Lower bounds from smaller clusters, for an exciton on a neutral donor with hole mass 1 and electron mass 3

Four point charges move in continuous three-dimensional space, with H = Σ pᵢ²/2mᵢ + Σᵢ<ⱼ qᵢqⱼ/rᵢⱼ and ħ = 1. Particles 1 to 4 have charges +1, −1, −1, +1 and masses ∞, 3, 3, 1. E is the bottom of the spectrum, with identical particles symmetric in space. Labels such as 12 name groups of particles. Bound E by splitting H.

Bounds are rounded outwards (lower ones down, upper ones up). Gaps, and percentages of them, come from the printed numbers.

If H is split into pieces, E is at least the sum of their ground energies. An attraction −g/r with kinetic energy νk²/2, where the momentum k is conjugate to the separation, has the ground energy −g²/(2ν). An isolated pair has ν = 1/mᵢ + 1/mⱼ:
attracting pairs | g | ν | energy alone
12, 13 | 1 | 1/3 | −1.5
24, 34 | 1 | 4/3 | −0.375

Drop the repulsions (14, 23) and divide each particle's kinetic energy equally among its attractions. Rounded down, the pairs get ν₁₂ = ν₁₃ = 1/6; ν₂₄ = ν₃₄ = 2/3, so E ≥ −½[2 × 1/(1/6) + 2 × 1/(2/3)] = −7.5000. Better, particle 2 gives all to 12; 3 gives all to 13; 4 gives 0.5 to 24 and 0.5 to 34. Then ν₁₂ = ν₁₃ = 1/3; ν₂₄ = ν₃₄ = 0.5, and E ≥ −½[2 × 1/(1/3) + 2 × 1/0.5] = −5.0000.

Any combination Σcₙpₙ with cⱼ − cᵢ = 1 (and c₁ = 0) is conjugate to the separation of i and j. A semidefinite program picks
k₁₂ = p₂ + 0.015p₃ + 0.218p₄, ν₁₂ = 0.313
k₁₃ = 0.015p₂ + p₃ + 0.218p₄, ν₁₃ = 0.313
k₂₄ = −0.162p₂ + 0.042p₃ + 0.838p₄, ν₂₄ = 0.69
k₃₄ = 0.042p₂ − 0.162p₃ + 0.838p₄, ν₃₄ = 0.69
To three decimals, Σνk² is 0.332p₂² + 0.332p₃² + 0.999p₄², and twice the kinetic energy is 0.333p₂² + 0.333p₃² + p₄². Unrounded, the latter minus the former is positive semidefinite. So E ≥ −½[2 × 1/0.313 + 2 × 1/0.69] ≥ −4.6442.

A triple can also keep part of a repulsion. Each takes a positive part of the kinetic form, which fixes its three ν (rounded here, with their shares of the isolated values; the rest of each is spent in triples that lack that pair). Its energy is at least inf (hφ)/φ for its Hamiltonian h and any φ > 0 (Barta). Here log φ is a polynomial of 255 terms in compactified distances, and Bernstein expansions verify the infimum. With optimized shares:
123: potential −0.73/r₁₂ − 0.73/r₁₃ + 0.8/r₂₃, with ν₁₂ = 0.2257 (68%), ν₁₃ = 0.2257 (68%), ν₂₃ = 0.4165 (62%). Its pair 12 alone would have −1.181, and the triple is above −1.19056.
124 (and likewise 134): potential −0.27/r₁₂ − 0.6/r₂₄ + 0.5/r₁₄, with ν₁₂ = 0.1065 (32%), ν₂₄ = 0.4735 (36%), ν₁₄ = 0.1616 (16%). Its pair 24 alone would have −0.3801, and the triple is above −0.38392.
234: potential −0.4/r₂₄ − 0.4/r₃₄ + 0.2/r₂₃, with ν₂₄ = 0.6134 (46%), ν₃₄ = 0.6134 (46%), ν₂₃ < 0.0001. Its pair 24 alone would have −0.1304, and the triple is above −0.24822.
So E ≥ −1.19056 − 2 × 0.38392 − 0.24822 ≥ −2.2067.

Alternatively, keep all six forces. At each distance R of its nuclei, a hydrogen molecule's electrons lie above the clamped curve W(R), which includes 1/R and is bounded below separately. Let −ε(s) be the resulting lower bound on the nuclear motion sk²/2 + W, so that ε(0) = 1.1746. Let 2 and 3 play the molecule's electrons, with an inverse mass of at least a = 0.3333, and keep only the relative motion of 1 and 4, whose inverse masses, rounded down, add up to ν = 1. Scaling gives s = ν/a ≥ 3, and E ≥ −ε/a = −1.0118/0.3333 ≥ −3.0358. The value ε = 1.0118 isn't set by the well, but is all that is proved about W beyond R = 170.

From above, 200 correlated Gaussians give E ≤ −1.9708, in ball arithmetic. Relative to that energy:
pieces | E ≥ | gap | seconds
pairs, equal shares | −7.5000 | 281% | –
pairs, tuned shares | −5.0000 | 154% | –
pairs, mixed momenta | −4.6442 | 136% | 0.02
triples | −2.2067 | 12% | 66
one hydrogen molecule | −3.0358 | 54% | –
Thus −2.2067 ≤ E ≤ −1.9708, from the row for triples. Triples close 91% of the gap that pairs leave.

The rest is uncertified. The triples' own trial energies add up to −2.1833, so up to about 9.9% of their gap comes from bounding them, and the rest from the splitting. With the repulsions dropped, the best triples would give about −4.55. In the Gaussian state the repulsion is 0.635 (14) and 0.993 (23), or 61% of the pairs' gap of 2.6734. Each triple's mean in that state exceeds its bound. The last column is the loss, relative to |E|, of the best splitting without that triple and its copies.
triple | mean | excess, over all copies | loss without it
123 | −1.15394 | 0.03662 | 48%
124 (×2) | −0.32354 | 0.12076 | 39%
234 | −0.16980 | 0.07842 | 8.4%

The relaxations' optimal ⟨1/r⟩, beside the Gaussian state's:
pairs | coupling | pairs' optimum | triples' optimum | Gaussians
12, 13 | −1 | 3.19 | 1.9 | 2.10
14 | +1 | dropped | 0.42 | 0.635
23 | +1 | dropped | 0.57 | 0.993
24, 34 | −1 | 1.45 | 0.74 | 0.683